Weighted Anderson clusters for the spin-½ Heisenberg para-phenylene chain

Each cell n ∈ ℤ has spins aₙ, bₙ, cₙ, dₙ, fₙ and gₙ of length ½ (ħ = 1), and

H = Σₙ [aₙ·bₙ + aₙ·cₙ + bₙ·dₙ + cₙ·fₙ + dₙ·gₙ + fₙ·gₙ + gₙ·aₙ₊₁].

Bound the ground-state energy per cell, e, by sharing each coupling among its copies in a finite cluster, equally and then optimally.

Gaps and percentage ranges come from the printed, rounded bounds, and the ranges are rounded outwards (lower ends down, upper ends up).

If the translates of K add up to H, then e is at least K's lowest level. All bounds are verified and rounded outwards. On the consecutive sites a₁, b₁, c₁, d₁, f₁, g₁, a₂ (written a₁…a₂), equal shares give

K = a₁·b₁ + a₁·c₁ + b₁·d₁ + c₁·f₁ + d₁·g₁ + f₁·g₁ + g₁·a₂.

The sectors of K begin at −3.045 for total spin ½ (14 multiplets), −2.183 for 3/2 (14), −0.457 for 5/2 (6) and 1.75 for 7/2 (1). So e ≥ −3.045.

On f₁…a₃, equal shares give

K = a₂·b₂ + a₂·c₂ + b₂·d₂ + c₂·f₂ + d₂·g₂ + (1/2) (f₁·g₁ + f₂·g₂ + g₁·a₂ + g₂·a₃).

The sectors of K begin at −3.0954 for total spin ½ (42 multiplets), −2.601 for 3/2 (48), −1.833 for 5/2 (27), −0.261 for 7/2 (8) and 1.75 for 9/2 (1). So e ≥ −3.096.

The lowest multiplet has ⟨f₁·g₁⟩ = −0.70 and ⟨f₂·g₂⟩ = −0.27; ⟨g₁·a₂⟩ = −0.18 and ⟨g₂·a₃⟩ = −0.33. To first order, moving part of a positive coupling to a copy with a higher mean raises the level. Optimizing and rounding gives

K = a₂·b₂ + a₂·c₂ + b₂·d₂ + c₂·f₂ + d₂·g₂ + 0.1 f₁·g₁ + 0.9 f₂·g₂ + 0.5 g₁·a₂ + 0.5 g₂·a₃.

The sectors of K begin at −2.976 for total spin ½, −2.819 for 3/2, −2.040 for 5/2, −0.326 for 7/2 and 1.75 for 9/2. So e ≥ −2.976.

Matrix-product states of bond dimension χ give e ≤ −2.446 (χ = 2), −2.844 (χ = 4), −2.905 (χ = 8) and −2.907 (χ = 16 to 48). For 13 of the 36 clusters tried, picked by their results, the table has the lower bound with equal shares, that level's total spin, and the bound with optimized shares. A gap is the distance to −2.907 as a fraction of |e| ≈ 2.907.

cluster | spins | states | equal shares | total spin | gap | optimized | gap | time
a₁…a₂ | 7 | 128 | −3.045 | ½ | 4.7% | −3.045 | 4.7% | 0.02 s
a₁…b₂ | 8 | 256 | −3.142 | 0 | 8.1% | −3.045 | 4.7% | 0.04 s
b₁…c₂ | 8 | 256 | −3.091 | 1 | 6.3% | −3.091 | 6.3% | 0.01 s
c₁…d₂ | 8 | 256 | −3.335 | 0 | 15% | −3.335 | 15% | 0.01 s
d₁…f₂ | 8 | 256 | −3.091 | 1 | 6.3% | −3.091 | 6.3% | 0.01 s
f₁…g₂ | 8 | 256 | −3.142 | 0 | 8.1% | −3.045 | 4.7% | 0.04 s
g₁…a₃ | 8 | 256 | −2.996 | 0 | 3.1% | −2.996 | 3.1% | 0.02 s
f₁…a₃ | 9 | 512 | −3.096 | ½ | 6.5% | −2.976 | 2.4% | 0.06 s
d₁…a₃ | 10 | 1024 | −3.024 | 1 | 4.0% | −2.950 | 1.5% | 0.07 s
a₁…f₂ | 11 | 2048 | −3.015 | ½ | 3.7% | −2.941 | 1.2% | 0.09 s
a₁…g₂ | 12 | 4096 | −3.027 | 0 | 4.1% | −2.941 | 1.2% | 0.2 s
a₁…a₃ | 13 | 8192 | −2.984 | ½ | 2.6% | −2.925 | 0.62% | 0.3 s
g₁…a₄ | 14 | 16384 | −2.954 | 0 | 1.6% | −2.925 | 0.62% | 2 s

So −2.925 ≤ e ≤ −2.907. The lower bound comes from the row g₁…a₄, whose shares are listed below. Optimized, d₁…a₃ already beats the −2.954 of 14 spins with equal shares. The cluster c₁…d₂, which cuts a₁·c₁, b₁·d₁ on the left and c₂·f₂, d₂·g₂ on the right, leaves an optimized gap of 0.428, which is 4.8 times the 0.089 of g₁…a₃, which cuts d₁·g₁, f₁·g₁ on the left and a₃·b₃, a₃·c₃ on the right. On a₁…f₂ optimizing gains 0.074. With the rest kept equal, reweighting aₙ·bₙ alone recovers 18% of the unrounded gain; aₙ·cₙ alone, 18%; bₙ·dₙ alone, 25%; cₙ·fₙ alone, 25% (separate gains need not add up).

On g₁…a₄, the rounded shares below, listed from left to right, prove e ≥ −2.925. At the optimum, some state of the lowest level gives all copies of a term one mean. The means are uncertified.

term | copies' means at equal shares | new shares | common mean at the optimum | trial state
aₙ·bₙ | −0.39, −0.41 | 0.26, 0.74 | −0.412 | −0.427
aₙ·cₙ | −0.39, −0.41 | 0.26, 0.74 | −0.412 | −0.427
bₙ·dₙ | −0.51, −0.51 | 0.5, 0.5 | −0.500 | −0.483
cₙ·fₙ | −0.51, −0.51 | 0.5, 0.5 | −0.500 | −0.483
dₙ·gₙ | −0.41, −0.39 | 0.74, 0.26 | −0.412 | −0.427
fₙ·gₙ | −0.41, −0.39 | 0.74, 0.26 | −0.412 | −0.427
gₙ·aₙ₊₁ | −0.40, −0.23, −0.40 | 0.1, 0.8, 0.1 | −0.279 | −0.231

The classical energy is −1.75, so fluctuations deepen it by 66.1 to 67.2%. Linear spin-wave theory gives −2.7618, above [−2.925, −2.907].

With coupling J on gₙ·aₙ₊₁, the cluster f₁…a₃ has these rounded best shares. The upper bounds use χ ≤ 16.

J | equal-share bound | shares of fₙ·gₙ | gₙ·aₙ₊₁ | e ≥ | e ≤
0.25 | −2.988 | 0, 1 | 0.125, 0.125 | −2.8133 | −2.8083
0.5 | −3.007 | 0, 1 | 0.25, 0.25 | −2.849 | −2.826
1.5 | −3.264 | 0.25, 0.75 | 1, 0.5 | −3.194 | −3.063
2 | −3.504 | 0.25, 0.75 | 1.25, 0.75 | −3.463 | −3.334